Bounds on He₄H⁷⁺ (centred tetrahedron, R = 2.5 bohr) carried over from other molecules

Two electrons move in the continuum around fixed nuclei: He(1), He(2), He(3) and He(4) form a regular tetrahedron, at a distance R from H at its centre, where R = 2.5. In atomic units Ĥ = h₁ + h₂ + 1/r₁₂, with h = −∇²/2 − 1/r_H − 2/r_He(1) − 2/r_He(2) − 2/r_He(3) − 2/r_He(4). Energies omit the nuclear repulsion, 4·2/2.5 + 6·4/4.082 ≈ 9.079. The point group is Td, with H at (0, 0, 0) and He(1) at (1.44, 1.44, 1.44) and the others placed by symmetry. How well do certified results for other charges and sizes bound the energy E of its lowest singlet and triplet, with no new integral?

Bounds are rounded outwards (lower ones down, upper ones up), with L/κ and its weighted sum rounded down and the cost of missing charge up. Percentages come from the printed numbers.

Let another molecule have the certified lower bound L, and fit on some of these centres when enlarged κ times. Scaling gives κT − ΣZ/r + 1/r₁₂ ≥ L/κ with its charges Z, where T is the kinetic energy. Averaging over equivalent placings shares those charges out. From a library of solved molecules of comparable charge and size, a linear program picks some, with weights w that use no more repulsion than Ĥ has (Σw ≤ 1), and leave a share t = 1 − Σwκ ≥ 0 of T. If charges totalling z are missing once w is rounded down, they and tT are bounded like a hydrogenic atom, which costs z²/t for singlets and 5z²/(8t) for triplets. Then E is at least Σ wL/κ less that cost. Each row names a molecule, its charges and the centres that it is put on, and κ is the first two centres' distance here over that in the molecule (rounded up if irrational). The linear program is run with molecules of up to two, four and then five centres, and a run is left out if it closes under a tenth of the remaining gap to the direct upper bound below.

singlets of diatomics | L | κ | Z at H | Z at He(1) | L/κ | w
BLi⁶⁺ (5, 3) on He(1), H | −24.434 | 2.5/2.5 = 1 | 3 | 1.25 | −24.434 | 0.163
NH⁶⁺ (7, 1) on He(1), H | −45.582 | 2.5/2.5 = 1 | 1 | 1.75 | −45.582 | 0.508
weighted sum |  | 0.671 | 0.997 | 1.09275 | −27.1384 | 0.671

With z = 0.003 + 4·0.90725 and t = 0.329, E ≥ −27.1384 − 40.0956 = −67.2340.

singlets of up to five centres | L | κ | Z at H | Z at He(1) | L/κ | w
HeH₄⁴⁺ (1, 2, 1, 1, 1) on H, He(1), He(2), He(3), He(4) | −4.887 | 2.5/3 = 5/6 | 1 | 1.25 | −5.865 | 0.85
N₂¹²⁺ (7, 7) on H, He(1) | −57.682 | 2.5/1.5 = 5/3 | 7 | 1.75 | −34.610 | 0.02
weighted sum |  | 89/120 | 0.99 | 1.0975 | −5.6775 | 0.87

With z = 0.01 + 4·0.9025 and t = 31/120, E ≥ −5.6775 − 50.7268 = −56.4043. From above, the library's best singlet trial function for this shape, that of HeH₄⁴⁺ (1, 2, 1, 1, 1) on H, He(1), He(2), He(3), He(4), with κ = 1.25, has T ≤ 2.527, 1/r₁₂ ≤ 0.658 and Σ1/r ≥ 1.523 at H, 2.703 at He(1) and 0.769 at He(2)/He(3)/He(4), so E ≤ 2.527/1.25² + (0.658 − 1.523 − 2·2.703 − 6·0.769)/1.25 ≤ −7.090.

triplets of diatomics | L | κ | Z at H | Z at He(1) | L/κ | w
BLi⁶⁺ (5, 3) on He(1), H | −19.815 | 2.5/2.5 = 1 | 3 | 1.25 | −19.815 | 0.163
NH⁶⁺ (7, 1) on He(1), H | −30.191 | 2.5/2.5 = 1 | 1 | 1.75 | −30.191 | 0.508
weighted sum |  | 0.671 | 0.997 | 1.09275 | −18.5669 | 0.671

With z = 0.003 + 4·0.90725 and t = 0.329, E ≥ −18.5669 − 25.0597 = −43.6266.

triplets of up to five centres | L | κ | Z at H | Z at He(1) | L/κ | w
HeH₄⁴⁺ (1, 2, 1, 1, 1) on H, He(1), He(2), He(3), He(4) | −4.776 | 2.5/3 = 5/6 | 1 | 1.25 | −5.732 | 0.723
BeH₄⁶⁺ (4, 1, 1, 1, 1) on H, He(1), He(2), He(3), He(4) | −12.515 | 2.5/2.5 = 1 | 4 | 1 | −12.515 | 0.069
weighted sum |  | 0.6715 | 0.999 | 0.97275 | −5.0078 | 0.792

With z = 0.001 + 4·1.02725 and t = 0.3285, E ≥ −5.0078 − 32.1387 = −37.1465. From above, the library's best triplet trial function for this shape, that of HeH₄⁴⁺ (1, 2, 1, 1, 1) on H, He(1), He(2), He(3), He(4), with κ = 1.25, has T ≤ 2.822, 1/r₁₂ ≤ 0.424 and Σ1/r ≥ 1.620 at H, 2.453 at He(1) and 0.850 at He(2)/He(3)/He(4), so E ≤ 2.822/1.25² + (0.424 − 1.620 − 2·2.453 − 6·0.850)/1.25 ≤ −7.155.

Solving this system directly shows the losses. In brackets is each bound's distance from the direct upper bound, relative to the ionization energy (the ion's ground energy, from a separate trial function, less this level's upper bound: −3.990 + 7.648 = 3.658 for ¹A₁, −3.990 + 7.601 = 3.611 for ³T₂):

spin | direct enclosure | direct, without electron repulsion | carried lower bounds | carried upper bound
singlet | [−7.648694, −7.648574] | −7.984 (9.2%) | −67.2340 (1629%), −56.4043 (1333%) | −7.090 (15%)
triplet | [−7.601175, −7.601050] | −7.883 (7.8%) | −43.6266 (998%), −37.1465 (818%) | −7.155 (12%)